Four spins coupled to three boson modes

X and Z are Pauli matrices, a string is a product of them, and a₁, a₂ and a₃ annihilate bosons. Enclose the lowest eigenvalue E₀ of
  (a) H = −2X₁ − X₂ − 2X₃ − X₄ + a₁†a₁ + (a₁ + a₁†)(Z₁ + Z₂ + Z₃ + 2Z₄) + a₂†a₂ + (a₂ + a₂†)(Z₂ + Z₄) + 4a₃†a₃ + (a₃ + a₃†)(−Z₃ + Z₄)
  (b) H = −3X₁ − 2X₂ − 2X₃ − 3X₄ + a₁†a₁ + (a₁ + a₁†)(Z₁ + Z₂ + Z₃ + Z₄) + a₂†a₂ + (a₂ + a₂†)(Z₂ + 2Z₄) + 4a₃†a₃ + (a₃ + a₃†)(−Z₃ + 2Z₄)
  (c) H = −3X₁ − 3X₂ − 3X₃ − 3X₄ + a₁†a₁ + (a₁ + a₁†)(Z₁ + Z₂ + Z₃ + Z₄) + 4a₂†a₂ + (a₂ + a₂†)(Z₂ + Z₄) + 4a₃†a₃ + (a₃ + a₃†)(2Z₃ − Z₄)

Bounds are rounded outwards (lower ones down, upper ones up). Percentages come from the rounded numbers as printed.

(a) A mode of frequency ω that couples to a spin operator Q has ωa†a + (a + a†)Q = ω(a + Q/ω)†(a + Q/ω) − Q²/ω. The first term is nonnegative, and is dropped. Here Q²/ω is
  (Z₁ + Z₂ + Z₃ + 2Z₄)²/1 = 7 + 2Z₁Z₂ + 2Z₁Z₃ + 4Z₁Z₄ + 2Z₂Z₃ + 4Z₂Z₄ + 4Z₃Z₄, for a₁
  (Z₂ + Z₄)²/1 = 2 + 2Z₂Z₄, for a₂
  (−Z₃ + Z₄)²/4 = 1/2 − (1/2)Z₃Z₄, for a₃
so H ≥ −19/2 + K, with K = −2X₁ − X₂ − 2X₃ − X₄ − 2Z₁Z₂ − 2Z₁Z₃ − 4Z₁Z₄ − 2Z₂Z₃ − 6Z₂Z₄ − (7/2)Z₃Z₄. On any set of mutually anticommuting strings P, Σ⟨P⟩² ≤ 1, because the operator Σ⟨P⟩P has the mean Σ⟨P⟩² and squares to that same number. These inequalities can be added with weights. The weighted sets
  2 × {X₁, Z₁Z₂}
  1 × {X₁, Z₁Z₃}
  1 × {X₃, Z₁Z₃}
  2 × {X₃, Z₂Z₃}
  3 × {X₁, Z₁Z₄}
  1 × {X₄, Z₁Z₄}
  3 × {X₂, Z₂Z₄}
  3 × {X₄, Z₂Z₄}
  4 × {X₃, Z₃Z₄}
add up to 6⟨X₁⟩² + 3⟨X₂⟩² + 7⟨X₃⟩² + 4⟨X₄⟩² + 2⟨Z₁Z₂⟩² + 2⟨Z₁Z₃⟩² + 4⟨Z₁Z₄⟩² + 2⟨Z₂Z₃⟩² + 6⟨Z₂Z₄⟩² + 4⟨Z₃Z₄⟩² ≤ 20. By Cauchy–Schwarz, with each squared coupling divided by its coefficient in that sum,
  ⟨K⟩² ≤ 20·(4/6 + 1/3 + 4/7 + 1/4 + 4/2 + 4/2 + 16/4 + 4/2 + 36/6 + (49/4)/4) = 11695/28,
so E₀ ≥ −29.9372.

For an upper bound, give the spins (⟨Z⟩, ⟨X⟩) = (−0.96, 0.28), (−1, 0), (−0.96, 0.28), (−1, 0), so that ⟨Q⟩ is −4.92 for a₁, −2 for a₂ and −0.04 for a₃. A coherent state with a = −⟨Q⟩/ω adds −⟨Q⟩²/ω, and ⟨H⟩ = −2·0.28 − 2·0.28 − 24.2064 − 4 − 0.25·0.0016 = −29.3268.

Hence −29.9372 ≤ E₀ ≤ −29.3268, a gap of 2.1% of the trial energy's depth below the mean over all spin states with no bosons (at 0).

(b) Here Q²/ω is
  (Z₁ + Z₂ + Z₃ + Z₄)²/1 = 4 + 2Z₁Z₂ + 2Z₁Z₃ + 2Z₁Z₄ + 2Z₂Z₃ + 2Z₂Z₄ + 2Z₃Z₄, for a₁
  (Z₂ + 2Z₄)²/1 = 5 + 4Z₂Z₄, for a₂
  (−Z₃ + 2Z₄)²/4 = 5/4 − Z₃Z₄, for a₃
so H ≥ −41/4 + K, with K = −3X₁ − 2X₂ − 2X₃ − 3X₄ − 2Z₁Z₂ − 2Z₁Z₃ − 2Z₁Z₄ − 2Z₂Z₃ − 6Z₂Z₄ − Z₃Z₄. The weighted sets
  2 × {X₁, Z₁Z₂}
  2 × {X₁, Z₁Z₃}
  2 × {X₃, Z₂Z₃}
  2 × {X₄, Z₁Z₄}
  3 × {X₂, Z₂Z₄}
  3 × {X₄, Z₂Z₄}
  1 × {X₃, Z₃Z₄}
add up to 4⟨X₁⟩² + 3⟨X₂⟩² + 3⟨X₃⟩² + 5⟨X₄⟩² + 2⟨Z₁Z₂⟩² + 2⟨Z₁Z₃⟩² + 2⟨Z₁Z₄⟩² + 2⟨Z₂Z₃⟩² + 6⟨Z₂Z₄⟩² + ⟨Z₃Z₄⟩² ≤ 15. By Cauchy–Schwarz,
  ⟨K⟩² ≤ 15·(9/4 + 4/3 + 4/3 + 9/5 + 4/2 + 4/2 + 4/2 + 4/2 + 36/6 + 1) = 1303/4,
so E₀ ≥ −41/4 − √1303/2 ≥ −28.2986.

For an upper bound, give the spins (⟨Z⟩, ⟨X⟩) = (−0.96, 0.28), (−0.96, 0.28), (−0.96, 0.28), (−0.96, 0.28), so that ⟨Q⟩ is −3.84 for a₁, −2.88 for a₂ and −0.96 for a₃. Then ⟨H⟩ = −3·0.28 − 2·0.28 − 2·0.28 − 3·0.28 − 14.7456 − 8.2944 − 0.25·0.9216 = −26.0704.

Hence −28.2986 ≤ E₀ ≤ −26.0704, a gap of 8.5% of the trial energy's depth below the mean over all spin states with no bosons (at 0).

(c) Here Q²/ω is
  (Z₁ + Z₂ + Z₃ + Z₄)²/1 = 4 + 2Z₁Z₂ + 2Z₁Z₃ + 2Z₁Z₄ + 2Z₂Z₃ + 2Z₂Z₄ + 2Z₃Z₄, for a₁
  (Z₂ + Z₄)²/4 = 1/2 + (1/2)Z₂Z₄, for a₂
  (2Z₃ − Z₄)²/4 = 5/4 − Z₃Z₄, for a₃
so H ≥ −23/4 + K, with K = −3X₁ − 3X₂ − 3X₃ − 3X₄ − 2Z₁Z₂ − 2Z₁Z₃ − 2Z₁Z₄ − 2Z₂Z₃ − (5/2)Z₂Z₄ − Z₃Z₄. The weighted sets
  2 × {X₁, Z₁Z₂}
  1 × {X₁, Z₁Z₃}
  1 × {X₃, Z₁Z₃}
  1 × {X₂, Z₂Z₃}
  1 × {X₃, Z₂Z₃}
  2 × {X₄, Z₁Z₄}
  2 × {X₂, Z₂Z₄}
  1 × {X₄, Z₂Z₄}
  1 × {X₃, Z₃Z₄}
add up to 3⟨X₁⟩² + 3⟨X₂⟩² + 3⟨X₃⟩² + 3⟨X₄⟩² + 2⟨Z₁Z₂⟩² + 2⟨Z₁Z₃⟩² + 2⟨Z₁Z₄⟩² + 2⟨Z₂Z₃⟩² + 3⟨Z₂Z₄⟩² + ⟨Z₃Z₄⟩² ≤ 12. By Cauchy–Schwarz,
  ⟨K⟩² ≤ 12·(9/3 + 9/3 + 9/3 + 9/3 + 4/2 + 4/2 + 4/2 + 4/2 + (25/4)/3 + 1) = 277,
so E₀ ≥ −23/4 − √277 ≥ −22.3934.

For an upper bound, give the spins (⟨Z⟩, ⟨X⟩) = (0.96, 0.28), (0.96, 0.28), (0.96, 0.28), (0.96, 0.28), so that ⟨Q⟩ is 3.84 for a₁, 1.92 for a₂ and 0.96 for a₃. Then ⟨H⟩ = −3·0.28 − 3·0.28 − 3·0.28 − 3·0.28 − 14.7456 − 0.25·3.6864 − 0.25·0.9216 = −19.2576.

Hence −22.3934 ≤ E₀ ≤ −19.2576, a gap of 16% of the trial energy's depth below the mean over all spin states with no bosons (at 0).